The first gap of the optical superlattice 2.5 cos 2x + 1.5 cos 6x + 3 cos 10x

An atom on the infinite line has H = −d²/dx² + V with V = 2.5 cos 2x + 1.5 cos 6x + 3 cos 10x, of period π, in recoil units. Bound the gap between bands 1 and 2.

Bounds are rounded outwards (lower ones down, upper ones up). Percentages, and bounds on the gap for this V, come from the printed numbers.

V is even, so by Floquet theory gap n lies between the levels aₙ and bₙ that grow out of cos nx and sin nx. Here they are a₁ and b₁, of antiperiod π. Adding the amplitudes gives V ≥ v = −7.

a₁ is the lowest level among cos x, cos 3x, cos 5x, …, where
V cos x = 1.25 cos x + 1.25 cos 3x + 0.75 cos 5x + 0.75 cos 7x + 1.5 cos 9x + 1.5 cos 11x
V cos 3x = 1.25 cos x + 0.75 cos 3x + 1.25 cos 5x + 1.5 cos 7x + 0.75 cos 9x + 1.5 cos 13x
V cos 5x = 0.75 cos x + 1.25 cos 3x + 1.5 cos 5x + 1.25 cos 7x + 0.75 cos 11x + 1.5 cos 15x
Twice the mean of f(H − E)g, for f and g up to cos 5x, is the matrix

  [2.25 − E, 1.25, 0.75]
  [1.25, 9.75 − E, 1.25]
  [0.75, 1.25, 26.5 − E]

At E = 2.04 its pivots in Gaussian elimination (exact in sign) are 0.210, 0.270 and −16.6. As one is negative, min–max gives a₁ < 2.04. On the omitted waves H − E ≥ q² + v − E, where q ≥ 7 is the wave number. So the Schur complement is at least the matrix minus Σ uuᵀ/(q² + v − E), with u each wave's column of couplings. For the lower bound take E = 1.98:

omitted | u | denominator
cos 7x | (0.75, 1.5, 1.25) | 49 − 7 − 1.98 = 40.02
cos 9x | (1.5, 0.75, 0) | 81 − 7 − 1.98 = 72.02
cos 11x | (1.5, 0, 0.75) | 121 − 7 − 1.98 = 112.02
cos 13x | (0, 1.5, 0) | 169 − 7 − 1.98 = 160.02
cos 15x | (0, 0, 1.5) | 225 − 7 − 1.98 = 216.02

The entries that change are
(1, 1): 0.27 − 0.5625/40.02 − 2.25/72.02 − 2.25/112.02 ≈ 0.20462
(1, 2): 1.25 − 1.125/40.02 − 1.125/72.02 ≈ 1.20627
(1, 3): 0.75 − 0.9375/40.02 − 1.125/112.02 ≈ 0.71653
(2, 2): 7.77 − 2.25/40.02 − 0.5625/72.02 − 2.25/160.02 ≈ 7.69191
(2, 3): 1.25 − 1.875/40.02 ≈ 1.20315
(3, 3): 24.52 − 1.5625/40.02 − 0.5625/112.02 − 2.25/216.02 ≈ 24.46552

The pivots become 0.205, 0.581 and 6.24. As none is negative, a₁ ≥ 1.98.

b₁ is the lowest level among sin x, sin 3x, sin 5x, …, where
V sin x = −1.25 sin x + 1.25 sin 3x − 0.75 sin 5x + 0.75 sin 7x − 1.5 sin 9x + 1.5 sin 11x
V sin 3x = 1.25 sin x − 0.75 sin 3x + 1.25 sin 5x − 1.5 sin 7x + 0.75 sin 9x + 1.5 sin 13x
V sin 5x = −0.75 sin x + 1.25 sin 3x − 1.5 sin 5x + 1.25 sin 7x + 0.75 sin 11x + 1.5 sin 15x
Up to sin 5x the matrix is

  [−0.25 − E, 1.25, −0.75]
  [1.25, 8.25 − E, 1.25]
  [−0.75, 1.25, 23.5 − E]

At E = −0.46 its pivots are 0.210, 1.27 and −4.44. As one is negative, b₁ < −0.46. For the lower bound take E = −0.55:

omitted | u | denominator
sin 7x | (0.75, −1.5, 1.25) | 49 − 7 + 0.55 = 42.55
sin 9x | (−1.5, 0.75, 0) | 81 − 7 + 0.55 = 74.55
sin 11x | (1.5, 0, 0.75) | 121 − 7 + 0.55 = 114.55
sin 13x | (0, 1.5, 0) | 169 − 7 + 0.55 = 162.55
sin 15x | (0, 0, 1.5) | 225 − 7 + 0.55 = 218.55

The entries that change are
(1, 1): 0.3 − 0.5625/42.55 − 2.25/74.55 − 2.25/114.55 ≈ 0.23696
(1, 2): 1.25 + 1.125/42.55 + 1.125/74.55 ≈ 1.29153
(1, 3): −0.75 − 0.9375/42.55 − 1.125/114.55 ≈ −0.78185
(2, 2): 8.8 − 2.25/42.55 − 0.5625/74.55 − 2.25/162.55 ≈ 8.72573
(2, 3): 1.25 + 1.875/42.55 ≈ 1.29407
(3, 3): 24.05 − 1.5625/42.55 − 0.5625/114.55 − 2.25/218.55 ≈ 23.99807

The pivots become 0.237, 1.69 and 3.12. As none is negative, b₁ ≥ −0.55.

So 2.44 ≤ a₁ − b₁ ≤ 2.59. With other numbers of waves in each sector:

waves | b₁ | a₁ | uncertainty/gap | time
1 | [−0.89, −0.24] | [0.8, 2.3] | 85% | 2 ms
2 | [−0.56, −0.43] | [1.976, 2.048] | 8.0% | 2 ms
3 | [−0.545, −0.465] | [1.983, 2.036] | 5.3% | 2 ms
4 | [−0.542, −0.486] | [1.985, 2.031] | 4.0% | 2 ms
5 | [−0.540, −0.518] | [1.988, 2.007] | 1.6% | 2 ms
6 | [−0.53841, −0.53795] | [1.98906, 1.98947] | 0.034% | 2 ms
7 | [−0.538392, −0.538354] | [1.989079, 1.989093] | 0.0021% | 2 ms
8 | [−0.5383912, −0.5383814] | [1.9890799, 1.9890845] | 0.00057% | 2 ms

The gap therefore lies in [2.5274613, 2.5274757]. Against a₁ ≈ 1.98908, the upper bound from three waves, 2.03512, is 0.04604 too high and the lower one, 1.98387, is 0.00521 too low. Using the smallest denominator throughout would leave it 0.06141 too low. Aronszajn's projection of V − v on the same waves leaves it 0.00473 too low.

A band's Wannier function is centred on x = 0 if its two edges have the same parity, and on π/2 otherwise (Kohn, Zak). Certified with up to 24 waves, and rounded outwards:

band | bottom | top | centre
1 | a₀ ≥ −0.79 | b₁ ≤ −0.53 | π/2
2 | a₁ ≥ 1.98 | b₂ ≤ 3.96 | π/2
3 | a₂ ≥ 4.28 | b₃ ≤ 8.28 | π/2

Changing one amplitude:

amplitude of cos 10x | a₁ − b₁
−3 | [2.47, 2.48]
0 | [2.49, 2.50]
1.5 | [2.51, 2.52]
3 | [2.52, 2.53]
6 | [2.55, 2.56]
9 | [2.58, 2.59]